Flux 0 or π in the spinless t–V model on a chain with triangles, four-rings and five sites per cell

Spinless fermions move on an infinite one-dimensional lattice with sites A, B, C, D and E in each cell. Each cell's bonds, with the far end's cell offset in brackets, are of four types:
  α: A–D, A–E, B–D, B–E
  β: C–D, C–E
  γ: D–E
  δ: A–C(1), B–C(1)
Coordination numbers are 3 for A and B, and 4 for C, D and E.

  H = Σ_bonds [−t T_ij + V n_i n_j],

with T_ij = c†_i c_j + h.c. and n_i = c†_i c_i. Here t = 1 and V = 0.5. In a second model t has the opposite sign on B–C(1), in every cell. Which has the lower ground-state energy per site e, at n = 1/10, 1/5, 2/5, 3/5 and 4/5 fermions per site?

Bounds are rounded outwards (lower ones down, upper ones up), and a tiny safety margin can shift even round values. Gaps come from the printed numbers.

Only the product of signs around a ring matters. The mean diagonal element of the k-th power of the matrix −t_ij sums closed walks of k steps. For k = 2 to 6 it is 3.6, −3.6, 30.8, −54 and 310.8 in the first model, and 3.6, −3.6, 24.4, −46 and 205.2 in the second, so rings of four sites tell them apart.

Lower bounds come from Anderson's argument. In a symmetry-averaged state equivalent terms have equal means, so one cell of H − μ Σ n_i has the same mean as any cluster operator h with the same total coefficient for each type of term. That mean is at least the lowest level of h over all particle numbers. The equivalent sites are A ~ B and D ~ E. In the second model the symmetries may change signs of c, so within a type a hopping on a reversed bond counts with a minus sign. The coefficients are optimized on the sites A0 B0 C0 D0 E0 C1, and then on A0 B0 C0 D0 E0 A1 B1 C1 D1 E1 C2 D2 E2, in 2 s a point. Sites are named by position, so B1 is site B of cell 1. Upper bounds are from matrix-product states of bond dimension up to 56. The gap between the two is given relative to the energy that the upper bound gains over uncorrelated sites, filled at random.

For the first model at n = 2/5, with sites numbered from 1 as listed, the coefficients on six sites, at μ = 0.51, round to
  h = −4(T_14 + T_15 + T_24 + T_25)/4 − 2(T_34 + T_35)/2 − T_45 − 2(T_16 + T_26)/2 + 2(n_1 n_4 + n_1 n_5 + n_2 n_4 + n_2 n_5)/4 + (n_3 n_4 + n_3 n_5)/2 + 0.5 n_4 n_5 + (n_1 n_6 + n_2 n_6)/2 − 1.02(n_1 + n_2)/2 − 0.31 n_3 − 0.2 n_6 − 1.02(n_4 + n_5)/2.
With 0, 1, 2, … fermions the lowest levels are about 0.00, −3.66, −4.623, −4.623, −3.60, −1.54, 1.95. The proved minimum gives e ≥ [−4.6234 + 0.51 × 2]/5 ≥ −0.7207.

For the second, the coefficients on six sites, at μ = 0.44, round to
  h = −2(T_14 + T_15)/2 − 2(T_24 + T_25)/2 − 2(T_34 + T_35)/2 − T_45 − T_16 + T_26 + (n_1 n_4 + n_1 n_5)/2 + (n_2 n_4 + n_2 n_5)/2 + (n_3 n_4 + n_3 n_5)/2 + 0.5 n_4 n_5 + 0.5 n_1 n_6 + 0.5 n_2 n_6 − 0.44 n_1 − 0.44 n_2 − 0.32 n_3 − 0.12 n_6 − 0.88(n_4 + n_5)/2.
The levels are about 0.00, −3.42, −4.910, −4.912, −3.09, −0.91, 2.30. The proved minimum gives e ≥ [−4.9121 + 0.44 × 2]/5 ≥ −0.8065. A separate certificate, not shown, has less rounded coefficients, and its own minimum over all particle numbers gives −0.8063.

The table's other lower bounds, including all those on 13 sites, come from separate certificates that are not shown. Unless stated otherwise, what follows uses the better lower bound in each row.
n | model | lower bound, 6 sites | lower bound, 13 sites | upper bound | uncorrelated sites | gap
1/10 | first | −0.3647 | −0.3560 | −0.3509 | 0.0090 | 1.4%
1/10 | second | −0.3104 | −0.3104 | −0.3102 | 0.0090 | 0.063%
1/5 | first | −0.6586 | −0.6367 | −0.6335 | 0.0360 | 0.48%
1/5 | second | −0.6157 | −0.6148 | −0.6147 | 0.0360 | 0.015%
2/5 | first | −0.7207 | −0.6529 | −0.6400 | 0.1440 | 1.6%
2/5 | second | −0.8063 | −0.7698 | −0.7697 | 0.1440 | 0.011%
3/5 | first | −0.4691 | −0.4400 | −0.4299 | 0.3240 | 1.3%
3/5 | second | −0.4717 | −0.4061 | −0.4059 | 0.3240 | 0.027%
4/5 | first | 0.0352 | 0.0604 | 0.0701 | 0.5760 | 1.9%
4/5 | second | 0.0924 | 0.0939 | 0.0941 | 0.5760 | 0.042%

The second energy minus the first lies, at
  n = 1/10: between −0.3104 + 0.3509 = 0.0405 and −0.3102 + 0.3560 = 0.0458, so the first model is lower.
  n = 1/5: between −0.6148 + 0.6335 = 0.0187 and −0.6147 + 0.6367 = 0.022, so the first model is lower.
  n = 2/5: between −0.7698 + 0.6400 = −0.1298 and −0.7697 + 0.6529 = −0.1168, so the second model is lower.
  n = 3/5: between −0.4061 + 0.4299 = 0.0238 and −0.4059 + 0.4400 = 0.0341, so the first model is lower.
  n = 4/5: between 0.0939 − 0.0701 = 0.0238 and 0.0941 − 0.0604 = 0.0337, so the first model is lower.
The 6-site bounds already decide n = 1/10, 1/5, 2/5 and 4/5. By continuity the two energies cross between n = 1/5 and 2/5, and between n = 2/5 and 3/5.